Ground-state phase diagram of the lattice gas on the bcc lattice

The infinite bcc lattice consists of the integer points (x, y, z) with all three coordinates even or all odd, with metric R² = x² + y² + z². Each site has an occupation n = 0 or 1, and H = Σ V nᵢnⱼ + Σ W nᵢnⱼnₖ − Σ μ nᵢ, counting each pair once, with couplings labelled by symmetry class. W acts on every image of the triangle (0,0,0), (2,0,0), (1,1,1) (12 per site).

class | R² | example | pairs per site
1 | 3 | (0,0,0) to (1,1,1) | 4
2 | 4 | (0,0,0) to (2,0,0) | 3

Bound the ground-state energy per site, E₀, for all real V₁, V₂, W and μ.

With spatial averages θ = ⟨n⟩, P = ⟨nᵢnⱼ⟩ and T = ⟨nᵢnⱼnₖ⟩, the energy per site is E = −μθ + 4V₁P₁ + 3V₂P₂ + 12WT. An inequality that holds in every state of a small cluster can be averaged over all the cluster's symmetry images. That makes it a linear constraint on these moments in any configuration, periodic or not. Below, a, b, c, … are the values on a cluster's sites, in order, and brackets give the classes of their pairs.

On the triangle a (0,0,0), b (2,0,0), c (1,1,1) [ab in class 2; abc in T], L₁ = ⟨ab(1−c)⟩ = P₂ − T ≥ 0.
On the triangle a (0,0,0), b (2,0,0), c (1,1,1) [ac, bc in class 1; abc in T], ⟨ac(1−b) + bc(1−a)⟩ = 2P₁ − 2T, so L₂ = P₁ − T ≥ 0.
On the sites of L₂, L₃ = ⟨c(1−a)(1−b)⟩ = θ − 2P₁ + T ≥ 0.
On (0,0,0), (2,0,0), (1,1,1) [ac, bc in class 1; ab in 2; abc in T], ⟨a(1−b)(1−c) + b(1−a)(1−c)⟩ = 2θ − 2P₁ − 2P₂ + 2T, so L₄ = θ − P₁ − P₂ + T ≥ 0.
On the sites of L₄, L₅ = ⟨(1−a)(1−b)(1−c)⟩ = 1 − 3θ + 2P₁ + P₂ − T ≥ 0.
On the tetrahedron a (0,0,0), b (2,0,0), c (1,−1,1), d (1,1,1), add these lines, whose means follow the arrows:
  a + b + c + d → 4θ
  −2(ac + ad + bc + bd) → −8P₁
  −2(ab + cd) → −4P₂
  3(abc + abd + acd + bcd) → 12T
Over 2⁴ states the least sum is 0, so L₆ = θ − 2P₁ − P₂ + 3T ≥ 0.
On the sites of L₆, add:
  −4(a + b + c + d) → −16θ
  4(ac + ad + bc + bd) → 16P₁
  4(ab + cd) → 8P₂
  −3(abc + abd + acd + bcd) → −12T
Over 2⁴ states the least sum is −4, so L₇ = 1 − 4θ + 4P₁ + 2P₂ − 3T ≥ 0.

These, with the obvious T ≥ 0, enclose a polytope with 6 vertices. As E is linear, its least value at a vertex bounds E₀ from below.

vertex | k with Lₖ = 0 | θ | P₁ | P₂ | T | E
I | 1, 2, 3, 4, 5, 7 | 1 | 1 | 1 | 1 | 4V₁ + 3V₂ + 12W − μ
II | 1, 2, 3, 4, 6 | 0 | 0 | 0 | 0 | 0
III | 2, 4, 5, 6, 7 | 1/2 | 0 | 1/2 | 0 | (3V₂ − μ)/2
IV | 3, 4, 5, 6 | 3/4 | 1/2 | 1/2 | 1/4 | (8V₁ + 6V₂ + 12W − 3μ)/4
V | 1, 3, 5, 6, 7 | 1/2 | 1/4 | 0 | 0 | (2V₁ − μ)/2
VI | 1, 2, 7 | 1/4 | 0 | 0 | 0 | −μ/4

Periodic structures realize these:
I: the full lattice.
II: the empty lattice.
III: particles only where x ≡ 0 mod 2 (2-site cell, B2 order).
IV: vacancies only where x + y + z ≡ 0 mod 4 (4-site cell, D0₃ order).
V: particles only where x + y + z ≡ 0, 1 mod 4 (4-site cell, B32 order).
VI: particles only where x + y + z ≡ 0 mod 4 (4-site cell, D0₃ order).

As all 6 are realized, the bound is always exact. A realized vertex is a ground state wherever no adjacent vertex (in brackets) is lower, for example:
IV: 8V₁ + 6V₂ + 36W ≥ μ (I), 3μ ≥ 8V₁ + 6V₂ + 12W (II), μ ≥ 8V₁ + 12W (III), μ ≥ 4V₁ + 6V₂ + 12W (V).
V: 6V₁ + 6V₂ + 24W ≥ μ (I), μ ≥ 2V₁ (II), 3V₂ ≥ 2V₁ (III), 4V₁ + 6V₂ + 12W ≥ μ (IV), μ ≥ 4V₁ (VI).
VI: 16V₁ + 12V₂ + 48W ≥ 3μ (I), μ ≥ 0 (II), 6V₂ ≥ μ (III), 4V₁ ≥ μ (V).

The last table starts from the box in which each moment has its own range, and admits the Lₖ by cluster size. It counts the region's vertices and those that a structure realizes. The searches whose results were kept took 0.07 s, with candidate clusters and inequalities already listed.

inequalities | vertices | realized | relative volume
none | 16 | 2 | 384
up to 3 sites | 6 | 4 | 1.33
up to 4 sites | 6 | 6 | 1.00